An electron in an island with two mirror planes and 11 facets

In nm, the crystal is cut out by z ≥ 0, x + y ≤ 3, x + y + z ≤ 4 and y + 2z ≤ 4, with their images under sign changes of x and y. Bound the lowest eigenvalue λ of the continuum −∇² with hard walls, and the confinement energy 38.1λ/m meV for an effective mass of m = 0.13 electron masses.

Bounds are rounded outwards (lower ones down, upper ones up). Gaps, percentages and energies in meV come from the printed bounds.

facet | copies | corners | area | distance from (0, 0, 1) | copies×area/distance
z = 0 | 1 | (0, −3, 0), (3, 0, 0), (0, 3, 0), (−3, 0, 0) | 18 | 1 | 18
x + y = 3 | 4 | (3, 0, 0), (0, 3, 0), (0, 3, 1/2), (1, 2, 1), (3, 0, 1) | 11√2/4 | 3√2/2 | 22/3
x + y + z = 4 | 4 | (3, 0, 1), (1, 2, 1), (2, 0, 2) | √3 | √3 | 4
y + 2z = 4 | 2 | (−2, 0, 2), (2, 0, 2), (1, 2, 1), (0, 3, 1/2), (−1, 2, 1) | 7√5/2 | 2√5/5 | 35/2

The volume is 6 + 11 + 4 + 14/3 = 77/3, and a ball of that volume has a lower level (Faber–Krahn), so λ ≥ 2.947. A trial state that is constant on scaled copies of the surface gives λ ≤ π²Σ(area/distance)/(3×volume) ≈ π²×46.833/(3×25.667), at most 6.003.

The section at height z has the area S = 18 for 0 ≤ z ≤ 1/2, 16 + 8z − 8z² for 1/2 ≤ z ≤ 1 and 32 − 16z for 1 ≤ z ≤ 2. By Faber–Krahn in the plane it costs at least V = (2.4048255…)²π/S, so the lowest level of −f″ + Vf is a lower bound. With each slab's least V, integrate −f″ + Vf = 3.79f downwards from f(2) = 0:

down to z | largest S | V ≥ | −f′/f
1.9 | 1.600 | 11.3 | 10.2
1.8 | 3.200 | 5.67 | 5.17
1.7 | 4.800 | 3.78 | 3.41
1.6 | 6.400 | 2.83 | 2.47
1.5 | 8.000 | 2.27 | 1.85
1.4 | 9.600 | 1.89 | 1.40
1.3 | 11.20 | 1.62 | 1.04
1.2 | 12.80 | 1.41 | 0.722
1.1 | 14.40 | 1.26 | 0.435
1 | 16.00 | 1.13 | 0.159
0.9 | 16.72 | 1.08 | −0.112
0.8 | 17.28 | 1.05 | −0.393
0.7 | 17.68 | 1.02 | −0.701
0.6 | 17.92 | 1.01 | −1.06
0.5 | 18.00 | 1.00 | −1.50
0.4 | 18.00 | 1.00 | −2.10
0.3 | 18.00 | 1.00 | −3.01
0.2 | 18.00 | 1.00 | −4.74
0.1 | 18.00 | 1.00 | −9.62
0 | 18.00 | 1.00 | −344

With no node, λ ≥ 3.79. Among states even under x → −x and y → −y, Liu's Crouzeix–Raviart bound (9086 faces) puts the first two levels above 4.24 and 7.03. Given the second, Lehmann–Goerisch turns each Ritz upper bound into a lower one, here with polynomials on 77 tetrahedra:

degree | functions | lower | upper | gap/upper | time
2 | 89 | 4.55 | 4.87 | 6.6% | 20 ms
3 | 314 | 4.755 | 4.768 | 0.27% | 50 ms
4 | 762 | 4.7625 | 4.7641 | 0.034% | 0.1 s
6 | 2635 | 4.76352 | 4.76375 | 0.0048% | 0.7 s

With 4.76352 ≤ λ ≤ 4.76375, the energy is 1396.07 to 1396.15 meV, of which Faber–Krahn proves 62% and the slices 80%. The lowest level that is odd under x → −x lies in [6.3026, 6.3066], by the same method, so it is 451.0 to 452.3 meV higher. The lowest level that is odd under y → −y lies in [7.8071, 7.8110], by the same method, so it is 891.9 to 893.2 meV higher.